Orientation of fluoroiodoacetylene in 100 kV/cm and 5 GW/cm²

Treat fluoroiodoacetylene (SMILES FC#CI) as a rigid linear rotor with B = 1.198 GHz. A static field of 100 kV/cm acts on its dipole of 0.69 D, and a nonresonant laser of 5 GW/cm², polarized along that field, acts on its polarizability anisotropy of 5.8 Å³ (B3LYP/def2-TZVPPD). The coupling is 0.5034 GHz per D·kV/cm and 0.3163 GHz per Å³·GW/cm². In units of B, rounded, with constants dropped and nuclear spin ignored,

H = J² − 29 cos θ − 7.66 cos²θ,

where θ is the angle between axis and field. The angular momentum J has projection M = 3 on the field. Bound the lowest energy E in this sector, and its ⟨cos θ⟩. All claims are about this model, not about experiment.

Bounds, including derived ones and the tabulated min U and max U, are rounded outwards (lower ones down, upper ones up). Slacks come from the printed numbers.

Put c = cos θ and write the state's θ dependence as (1 − c²)^(3/2)f(c). Then H takes f to −(1 − c²)f″ + 8cf′ + (12 − 29c − 7.66c²)f. Dropping the derivatives gives E ≥ −24.66, from c = 1. The field-free state f = 1 has ⟨c⟩ = 0 and ⟨c²⟩ = 1/9, so E ≤ 11.15.

For f = exp(∫W dc) the local energy is

U = 12 − 29c − 7.66c² + 8cW − (1 − c²)(W′ + W²),

and Barta's inequalities put E between its least and greatest values on [−1, 1]. The least is concave in W, so finding a good polynomial W is a convex problem.

W = 3.23 gives U = 1.5671 − 3.16c + 2.7729c², with minimum 0.667 at c = 0.57.

W = 3.3416 − 0.162c gives U ≈ 0.99571 − 1.18452c + 2.02205c² − 1.08268c³ + 0.02624c⁴, with minima 0.7745 at c = 0.46 and 0.7768 at c = 1.

W = 3.3858 − 0.27865c + 0.0782c² gives U ≈ 0.815008 − 0.183094c + 0.688607c² − 1.061325c³ + 0.60107c⁴ − 0.043581c⁵ + 0.006115c⁶, with minima 0.79799 at c = 0.25 and 0.79794 at c = 0.7.

In the table, Ritz's upper bound uses a polynomial f of one degree more than W. Degree 25 gives E ≤ 0.80034778, which is 10.3 below the field-free state's energy. Slack is the distance from min U up to that bound, relative to 10.3. The moments are those of the dual optimum, an uncertified distribution on the lowest points of U.

degree of W | min U | slack | max U | Ritz | ⟨c⟩ | ⟨c²⟩ | time
0 | 0.66 | 1.4% | 7.5 | 4.3 | 0.557 | 0.311 | 30 ms
1 | 0.774 | 0.26% | 5.4 | 1.70 | 0.544 | 0.334 | 50 ms
2 | 0.7979 | 0.024% | 3.4 | 0.96 | 0.541 | 0.339 | 70 ms
3 | 0.79979 | 0.0054% | 2.5 | 0.818 | 0.541 | 0.339 | 90 ms
5 | 0.800327 | 0.00020% | 1.38 | 0.800416 | 0.541 | 0.339 | 200 ms
7 | 0.8003467 | 1.0×10⁻⁵% | 0.98 | 0.80034786 | 0.541 | 0.339 | 300 ms

The state of degree 25 has ⟨c⟩ = 0.541 and ⟨c²⟩ = 0.339. Altogether 0.8003467 ≤ E ≤ 0.80034778, or about 0.9588 GHz for fluoroiodoacetylene. Barta's lower bound is closer than Ritz's upper one at degree 0, 1, 2, 3 and 5. The constant W = 29/8 would make U flat, and the bound exact, if the cos²θ coupling were W² ≈ 13.1 in place of 7.66.

E is concave in the coupling x = 29 of cos θ, with slope −⟨cos θ⟩. Lower bounds on either side (each from its own W), with the Ritz bound at x (rounded up), therefore enclose the slope. W of degree 0 gives E ≥ 2.31 at x = 26 and E ≥ −1.04 at 32, so (2.31 − 0.81)/3 ≤ ⟨cos θ⟩ ≤ (0.81 + 1.04)/3, or 0.50 ≤ ⟨cos θ⟩ ≤ 0.62. W of degree 1 gives E ≥ 2.37 at x = 26 and E ≥ −0.89 at 32, so (2.37 − 0.81)/3 ≤ ⟨cos θ⟩ ≤ (0.81 + 0.89)/3, or 0.520 ≤ ⟨cos θ⟩ ≤ 0.567. W of degree 7 gives E ≥ 0.8165793 at x = 28.97 and E ≥ 0.7841082 at 29.03, so (0.8165793 − 0.8003478)/0.03 ≤ ⟨cos θ⟩ ≤ (0.8003478 − 0.7841082)/0.03, or 0.54105 ≤ ⟨cos θ⟩ ≤ 0.54132. The mean dipole of fluoroiodoacetylene along the field is between 0.37332 and 0.37352 D.

Gaps and ratios use the printed bounds unless stated. Intermediate decimals and uncertified values are each rounded from full precision. The final lower bound is the table's at degree 7.